Four spins coupled to three boson modes

X and Z are Pauli matrices, a string is a product of them, and a₁, a₂ and a₃ annihilate bosons. Enclose the lowest eigenvalue E₀ of
  (a) H = −Z₂Z₃ − 3X₁ − 3X₂ − 4X₃ − X₄ + a₁†a₁ + (a₁ + a₁†)(2Z₁ + Z₂ + Z₄) + 4a₂†a₂ + (a₂ + a₂†)(Z₁ + 2Z₃ − Z₄) + a₃†a₃ + (a₃ + a₃†)(Z₁ + Z₄)
  (b) H = Z₂Z₃ − X₁ − 2X₂ − 2X₃ − 2X₄ + 4a₁†a₁ + (a₁ + a₁†)(Z₁ + Z₂ + Z₄) + a₂†a₂ + (a₂ + a₂†)(2Z₁ + Z₃ + 2Z₄) + 2a₃†a₃ + (a₃ + a₃†)(−Z₁ + Z₄)
  (c) H = −2Z₂Z₃ − X₁ − X₂ − 3X₃ − 2X₄ + a₁†a₁ + (a₁ + a₁†)(Z₁ + Z₂ + Z₄) + a₂†a₂ + (a₂ + a₂†)(2Z₁ + 2Z₃ + Z₄) + 4a₃†a₃ + (a₃ + a₃†)(2Z₁ + 2Z₄)

Bounds are rounded outwards (lower ones down, upper ones up). Percentages come from the rounded numbers as printed.

(a) A mode of frequency ω that couples to a spin operator Q has ωa†a + (a + a†)Q = ω(a + Q/ω)†(a + Q/ω) − Q²/ω. The first term is nonnegative, and is dropped. Here Q²/ω is
  (2Z₁ + Z₂ + Z₄)²/1 = 6 + 4Z₁Z₂ + 4Z₁Z₄ + 2Z₂Z₄, for a₁
  (Z₁ + 2Z₃ − Z₄)²/4 = 3/2 + Z₁Z₃ − (1/2)Z₁Z₄ − Z₃Z₄, for a₂
  (Z₁ + Z₄)²/1 = 2 + 2Z₁Z₄, for a₃
so H ≥ −19/2 + K, with K = −Z₂Z₃ − 3X₁ − 3X₂ − 4X₃ − X₄ − 4Z₁Z₂ − (11/2)Z₁Z₄ − 2Z₂Z₄ − Z₁Z₃ + Z₃Z₄. On any set of mutually anticommuting strings P, Σ⟨P⟩² ≤ 1, because the operator Σ⟨P⟩P has the mean Σ⟨P⟩² and squares to that same number. These inequalities can be added with weights. The weighted sets
  2 × {X₁, Z₁Z₂}
  4 × {X₂, Z₁Z₂}
  2 × {X₃, Z₁Z₃}
  2 × {Z₂Z₃, X₃}
  6 × {X₁, Z₁Z₄}
  2 × {X₄, Z₁Z₄}
  3 × {X₂, Z₂Z₄}
  2 × {X₃, Z₃Z₄}
add up to 2⟨Z₂Z₃⟩² + 8⟨X₁⟩² + 7⟨X₂⟩² + 6⟨X₃⟩² + 2⟨X₄⟩² + 6⟨Z₁Z₂⟩² + 8⟨Z₁Z₄⟩² + 3⟨Z₂Z₄⟩² + 2⟨Z₁Z₃⟩² + 2⟨Z₃Z₄⟩² ≤ 23. By Cauchy–Schwarz, with each squared coupling divided by its coefficient in that sum,
  ⟨K⟩² ≤ 23·(1/2 + 9/8 + 9/7 + 16/6 + 1/2 + 16/6 + (121/4)/8 + 4/3 + 1/2 + 1/2) = 229655/672,
so E₀ ≥ −27.9865.

For an upper bound, give the spins (⟨Z⟩, ⟨X⟩) = (0.96, 0.28), (0.96, 0.28), (0.28, 0.96), (1, 0), so that ⟨Q⟩ is 3.88 for a₁, 0.52 for a₂ and 1.96 for a₃. A coherent state with a = −⟨Q⟩/ω adds −⟨Q⟩²/ω, and ⟨H⟩ = −0.96·0.28 − 3·0.28 − 3·0.28 − 4·0.96 − 15.0544 − 0.25·0.2704 − 3.8416 = −24.7524.

Hence −27.9865 ≤ E₀ ≤ −24.7524, a gap of 13% of the trial energy's depth below the mean over all spin states with no bosons (at 0).

(b) Here Q²/ω is
  (Z₁ + Z₂ + Z₄)²/4 = 3/4 + (1/2)Z₁Z₂ + (1/2)Z₁Z₄ + (1/2)Z₂Z₄, for a₁
  (2Z₁ + Z₃ + 2Z₄)²/1 = 9 + 4Z₁Z₃ + 8Z₁Z₄ + 4Z₃Z₄, for a₂
  (−Z₁ + Z₄)²/2 = 1 − Z₁Z₄, for a₃
so H ≥ −43/4 + K, with K = Z₂Z₃ − X₁ − 2X₂ − 2X₃ − 2X₄ − (1/2)Z₁Z₂ − (15/2)Z₁Z₄ − (1/2)Z₂Z₄ − 4Z₁Z₃ − 4Z₃Z₄. The weighted sets
  1 × {X₂, Z₁Z₂}
  3 × {X₁, Z₁Z₃}
  3 × {X₃, Z₁Z₃}
  2 × {Z₂Z₃, X₂}
  2 × {X₁, Z₁Z₄}
  9 × {X₄, Z₁Z₄}
  1 × {X₂, Z₂Z₄}
  6 × {X₃, Z₃Z₄}
add up to 2⟨Z₂Z₃⟩² + 5⟨X₁⟩² + 4⟨X₂⟩² + 9⟨X₃⟩² + 9⟨X₄⟩² + ⟨Z₁Z₂⟩² + 11⟨Z₁Z₄⟩² + ⟨Z₂Z₄⟩² + 6⟨Z₁Z₃⟩² + 6⟨Z₃Z₄⟩² ≤ 27. By Cauchy–Schwarz,
  ⟨K⟩² ≤ 27·(1/2 + 1/5 + 4/4 + 4/9 + 4/9 + (1/4)/1 + (225/4)/11 + (1/4)/1 + 16/6 + 16/6) = 80403/220,
so E₀ ≥ −29.8673.

For an upper bound, give the spins (⟨Z⟩, ⟨X⟩) = (1, 0), (0, 1), (0.96, 0.28), (1, 0), so that ⟨Q⟩ is 2 for a₁, 4.96 for a₂ and 0 for a₃. Then ⟨H⟩ = −2 − 2·0.28 − 0.25·4 − 24.6016 = −28.1616.

Hence −29.8673 ≤ E₀ ≤ −28.1616, a gap of 6.1% of the trial energy's depth below the mean over all spin states with no bosons (at 0).

(c) Here Q²/ω is
  (Z₁ + Z₂ + Z₄)²/1 = 3 + 2Z₁Z₂ + 2Z₁Z₄ + 2Z₂Z₄, for a₁
  (2Z₁ + 2Z₃ + Z₄)²/1 = 9 + 8Z₁Z₃ + 4Z₁Z₄ + 4Z₃Z₄, for a₂
  (2Z₁ + 2Z₄)²/4 = 2 + 2Z₁Z₄, for a₃
so H ≥ −14 + K, with K = −2Z₂Z₃ − X₁ − X₂ − 3X₃ − 2X₄ − 2Z₁Z₂ − 8Z₁Z₄ − 2Z₂Z₄ − 8Z₁Z₃ − 4Z₃Z₄. The weighted sets
  1 × {X₁, Z₁Z₂}
  1 × {X₁, Z₁Z₃}
  3 × {X₃, Z₁Z₃}
  1 × {Z₂Z₃, X₂}
  4 × {X₄, Z₁Z₄}
  1 × {X₂, Z₂Z₄}
  2 × {X₃, Z₃Z₄}
add up to ⟨Z₂Z₃⟩² + 2⟨X₁⟩² + 2⟨X₂⟩² + 5⟨X₃⟩² + 4⟨X₄⟩² + ⟨Z₁Z₂⟩² + 4⟨Z₁Z₄⟩² + ⟨Z₂Z₄⟩² + 4⟨Z₁Z₃⟩² + 2⟨Z₃Z₄⟩² ≤ 13. By Cauchy–Schwarz,
  ⟨K⟩² ≤ 13·(4 + 1/2 + 1/2 + 9/5 + 4/4 + 4 + 64/4 + 4 + 64/4 + 16/2) = 3627/5,
so E₀ ≥ −40.9333.

For an upper bound, give the spins (⟨Z⟩, ⟨X⟩) = (−1, 0), (−1, 0), (−1, 0), (−1, 0), so that ⟨Q⟩ is −3 for a₁, −5 for a₂ and −4 for a₃. Then ⟨H⟩ = −2·(−1)·(−1) − 9 − 25 − 0.25·16 = −40.

Hence −40.9333 ≤ E₀ ≤ −40, a gap of 2.3% of the trial energy's depth below the mean over all spin states with no bosons (at 0).